Local energies for the transverse-field Ising model on the complete bipartite graph of 2 + 3 sites

The bonds ⟨ij⟩ are 1–3, 1–4, 1–5, 2–3, 2–4, 2–5. With Pauli matrices, H = Σ J ZᵢZⱼ − Σ h Xᵢ. Enclose the lowest eigenvalue E₀ for
  (a) J = −1; h = 3
  (b) J = −3; h = 4
  (c) J = −3; h = 1

Bounds are rounded outwards (lower ones down, upper ones up). Percentages come from the rounded numbers as printed.

(a) No off-diagonal element is positive, so by Perron–Frobenius some ground state is nonnegative and has every symmetry. Up to the site permutations (3 4 5), (1 2) and (3 4), and flipping all spins, the amplitudes (with their weights) are ψ₁ on ↑↑↑↑↑ (2), ψ₂ on ↓↑↑↑↑ (4), ψ₃ on ↑↑↓↑↑ (6), ψ₄ on ↓↓↑↑↑ (2), ψ₅ on ↓↑↓↑↑ (12), ψ₆ on ↑↑↓↓↑ (6). The weight w counts the configurations that share an amplitude. H is symmetric for the squared norm Σ wψ², and ⟨H⟩ = Σ wψ(Hψ)/Σ wψ². On the amplitudes, H acts as
  (Hψ)₁ = −6ψ₁ − 6ψ₂ − 9ψ₃
  (Hψ)₂ = −3ψ₁ − 3ψ₄ − 9ψ₅
  (Hψ)₃ = −3ψ₁ − 2ψ₃ − 6ψ₅ − 6ψ₆
  (Hψ)₄ = −6ψ₂ + 6ψ₄ − 9ψ₆
  (Hψ)₅ = −3ψ₂ − 3ψ₃ − 6ψ₅ − 3ψ₆
  (Hψ)₆ = −6ψ₃ − 3ψ₄ − 6ψ₅ + 2ψ₆
The row sums are −21, −15, −17, −9, −15, −13, so E₀ ≥ −21 (Gershgorin).

For any positive ψ, the lowest level is a weighted average of the entry-by-entry ratios Hψ/ψ, as the overlap of ψ with that nonnegative ground state shows. So the least ratio is a lower bound (Barta), while ⟨H⟩ is an upper bound. ψ = (5, 3, 4, 2, 3, 3) gives Hψ = (−84, −48, −59, −33, −48, −42), with ratios −16.8, −16, −14.75, −16.5, −16, −14. The least gives E₀ ≥ −84/5 = −16.8, and ⟨H⟩ = (−840 − 576 − 1416 − 132 − 1728 − 756)/(50 + 36 + 96 + 8 + 108 + 54) = −681/44 ≤ −15.4772.

ψ = (19, 11, 13, 7, 10, 9) gives Hψ = (−297, −168, −197, −105, −159, −141), with ratios of about −15.63, −15.27, −15.15, −15, −15.9, −15.67. The least gives E₀ ≥ −159/10 = −15.9, and ⟨H⟩ = (−11286 − 7392 − 15366 − 1470 − 19080 − 7614)/(722 + 484 + 1014 + 98 + 1200 + 486) ≤ −15.5364.

ψ = (62, 36, 42, 23, 34, 30) gives Hψ = (−966, −561, −654, −348, −528, −465), with ratios of about −15.58, −15.58, −15.57, −15.13, −15.53, −15.5. The least gives E₀ ≥ −187/12 ≥ −15.5834, and ⟨H⟩ = (−119784 − 80784 − 164808 − 16008 − 215424 − 83700)/(7688 + 5184 + 10584 + 1058 + 13872 + 5400) ≤ −15.5416.

Hence −15.5834 ≤ E₀ ≤ −15.5416, a gap of 0.44% of the trial energy's depth below the best unsymmetrized configuration (at −6). Numerically (uncertified) E₀ ≈ −15.5420, so the lower bound has over 99% of the slack.

(b) Now
  (Hψ)₁ = −18ψ₁ − 8ψ₂ − 12ψ₃
  (Hψ)₂ = −4ψ₁ − 4ψ₄ − 12ψ₅
  (Hψ)₃ = −4ψ₁ − 6ψ₃ − 8ψ₅ − 8ψ₆
  (Hψ)₄ = −8ψ₂ + 18ψ₄ − 12ψ₆
  (Hψ)₅ = −4ψ₂ − 4ψ₃ − 8ψ₅ − 4ψ₆
  (Hψ)₆ = −8ψ₃ − 4ψ₄ − 8ψ₅ + 6ψ₆
The row sums are −38, −20, −26, −2, −20, −14, so E₀ ≥ −38.

ψ = (6, 2, 3, 1, 2, 2) gives Hψ = (−160, −52, −74, −22, −44, −32), with ratios of about −26.67, −26, −24.67, −22, −22, −16. The least gives E₀ ≥ −80/3 ≥ −26.6667, and ⟨H⟩ = (−1920 − 416 − 1332 − 44 − 1056 − 384)/(72 + 16 + 54 + 2 + 48 + 24) = −644/27 ≤ −23.8518.

ψ = (20, 6, 8, 3, 5, 4) gives Hψ = (−504, −152, −200, −42, −112, −92), with ratios of about −25.2, −25.33, −25, −14, −22.4, −23. The least gives E₀ ≥ −76/3 ≥ −25.3334, and ⟨H⟩ = (−20160 − 3648 − 9600 − 252 − 6720 − 2208)/(800 + 144 + 384 + 18 + 300 + 96) = −1638/67 ≤ −24.4477.

ψ = (87, 24, 32, 9, 17, 14) gives Hψ = (−2142, −588, −788, −198, −416, −344), with ratios of about −24.62, −24.5, −24.625, −22, −24.47, −24.57. The least gives E₀ ≥ −197/8 = −24.625, and ⟨H⟩ = (−372708 − 56448 − 151296 − 3564 − 84864 − 28896)/(15138 + 2304 + 6144 + 162 + 3468 + 1176) ≤ −24.5765.

Hence −24.625 ≤ E₀ ≤ −24.5765, a gap of 0.74% of the trial energy's depth below the best unsymmetrized configuration (at −18). Numerically E₀ ≈ −24.5778, so the lower bound has 97% of the slack.

(c) Now
  (Hψ)₁ = −18ψ₁ − 2ψ₂ − 3ψ₃
  (Hψ)₂ = −ψ₁ − ψ₄ − 3ψ₅
  (Hψ)₃ = −ψ₁ − 6ψ₃ − 2ψ₅ − 2ψ₆
  (Hψ)₄ = −2ψ₂ + 18ψ₄ − 3ψ₆
  (Hψ)₅ = −ψ₂ − ψ₃ − 2ψ₅ − ψ₆
  (Hψ)₆ = −2ψ₃ − ψ₄ − 2ψ₅ + 6ψ₆
The row sums are −23, −5, −11, 13, −5, 1, so E₀ ≥ −23.

ψ = (6, 1, 1, 1, 1, 1) gives Hψ = (−113, −10, −16, 13, −5, 1), with ratios of about −18.83, −10, −16, 13, −5, 1. The least gives E₀ ≥ −113/6 ≥ −18.8334, and ⟨H⟩ = (−1356 − 40 − 96 + 26 − 60 + 6)/(72 + 4 + 6 + 2 + 12 + 6) = −760/51 ≤ −14.9019.

ψ = (20, 2, 2, 1, 1, 1) gives Hψ = (−370, −24, −36, 11, −7, −1), with ratios −18.5, −12, −18, 11, −7, −1. The least gives E₀ ≥ −37/2 = −18.5, and ⟨H⟩ = (−14800 − 192 − 432 + 22 − 84 − 6)/(800 + 16 + 24 + 2 + 12 + 6) = −3873/215 ≤ −18.0139.

ψ = (69, 4, 6, 1, 1, 1) gives Hψ = (−1268, −73, −109, 7, −13, −9), with ratios of about −18.38, −18.25, −18.17, 7, −13, −9. The least gives E₀ ≥ −1268/69 ≥ −18.3769, and ⟨H⟩ = (−174984 − 1168 − 3924 + 14 − 156 − 54)/(9522 + 64 + 216 + 2 + 12 + 6) ≤ −18.3538.

Hence −18.3769 ≤ E₀ ≤ −18.3538, a gap of 6.5% of the trial energy's depth below the best unsymmetrized configuration (at −18). Numerically E₀ ≈ −18.3631, so the lower bound has 60% of the slack.